Gap of a frustration-free condensate with 3 modes

N bosons with annihilators a, b, c have the Hamiltonian H/N, where H = B₁†B₁ + B₂†B₂ + B₃†B₃ + B₄†B₄ and
B₁ = 2a² − ac
B₂ = a² − b²
B₃ = 2ac − c²
B₄ = 2bc − c²
Bound the least nonzero level Δ as N → ∞.

All bounds are rounded outwards (lower ones down, upper ones up). The percentage width comes from the printed bounds.

H is a sum of positive terms hᵢⱼ, one for each pair of particles. On monomials in the creation operators it acts by differentiation, and is an integer matrix. Two particles: H = [[10,−2,−2,0,0], [−4,5,0,0,−4], [−2,0,2,0,0], [0,0,0,4,−4], [0,−2,0,−2,4]] on a²,ac,b²,bc,c²; and H = 0 on any other pair. So a pair term has norm at most 11.824.

Upper bounds. A condensate φ on which every B vanishes has zero energy. Move one boson to an eigenvector of the weighted sum of ∇B∇Bᵀ/|φ|². That state is an eigenstate of H/N up to an error of order 1/√N, so each nonzero eigenvalue x is at least Δ. For example, by amplitudes a:b:c,
1:1:2 has [[24,−4,−10], [−4,20,−8], [−10,−8,9]]/6, x(x − 4)(6x − 29) = 0, so Δ ≤ 4.

Lower bounds. H² sums products of pair terms that coincide (≥ 0), share one particle (T) or are disjoint (R ≥ 0). If T + tR ≥ κH for n particles and some fixed t, averaging over the n-subsets of N particles gives T + tR(n − 3)/(N − 3) ≥ κH(N − 2)/(n − 2). For large N the left side is at most H², so Δ ≥ κ/(n − 2). For n = 3, κ is the least generalized eigenvalue away from the zero mode. On the class of connected states on which H acts:
a³,a²b,a²c,ab²,abc,ac²,b³,b²c,bc²,c³: H = [[30,0,−4,−2,0,0,0,0,0,0], [0,10,0,0,−2,0,−6,0,0,0], [−12,0,20,0,0,−8,0,−2,0,0], [−6,0,0,2,0,0,0,0,0,0], [0,−4,0,0,9,−4,0,0,−4,0], [0,0,−8,0,−2,14,0,0,0,−12], [0,−2,0,0,0,0,6,0,0,0], [0,0,−2,0,0,0,0,10,−4,0], [0,0,0,0,−2,0,0,−4,12,−12], [0,0,0,0,0,−4,0,0,−4,12]], T = [[624,0,−140,−40,0,24,0,8,0,0], [0,8,0,0,−8,8,−24,0,0,0], [−420,0,322,16,8,−176,0,−36,8,72], [−120,0,16,8,0,0,0,0,0,0], [0,−16,16,0,40,−60,0,0,−48,96], [72,8,−176,0,−30,202,0,8,40,−204], [0,−8,0,0,0,0,24,0,0,0], [24,0,−36,0,0,8,0,64,−56,48], [0,0,8,0,−24,40,0,−56,136,−192], [0,0,24,0,16,−68,0,16,−64,144]], κ = −0.6873
That proves nothing.

Lower bounds on Δ as n grows. Knabe's version uses only the n-particle gap ε and the pair term's norm, and the other columns are κ/(n − 2):
n | largest matrix | gap ε of H ≥ | Knabe (ε − 11.824)/(n − 2) | t = 0 | t = 1 | t = 100 | seconds
3 | 10 | 1.555 | none | fails (≈ −0.69) | fails (≈ −0.69) | fails (≈ −0.69) | 0.01
4 | 15 | 4.443 | none | fails (≈ −0.26) | 0.837 | 1.60 | 0.02
5 | 21 | 8.444 | none | 0.222 | 1.79 | 3.979 | 0.03
7 | 36 | 18.66 | 1.3672 | 1.00 | 2.88 | 3.9911 | 0.03
10 | 66 | 33.8 | 2.747 | 1.42 | 3.48 | 3.9951 | 0.04
15 | 136 | 54.3 | 3.26 | 1.59 | 3.72 | 3.9972 | 0.08
25 | 351 | 94.5 | 3.59 | 1.72 | 3.85 | 3.9984 | 0.7

So 3.9984 ≤ Δ ≤ 4, a width of 0.040% of the upper bound. A worst state (uncertified) at n = 25, t = 100 has mean composition 16:19:65%, against 17:17:67% (100% in all before rounding) for the best condensate above.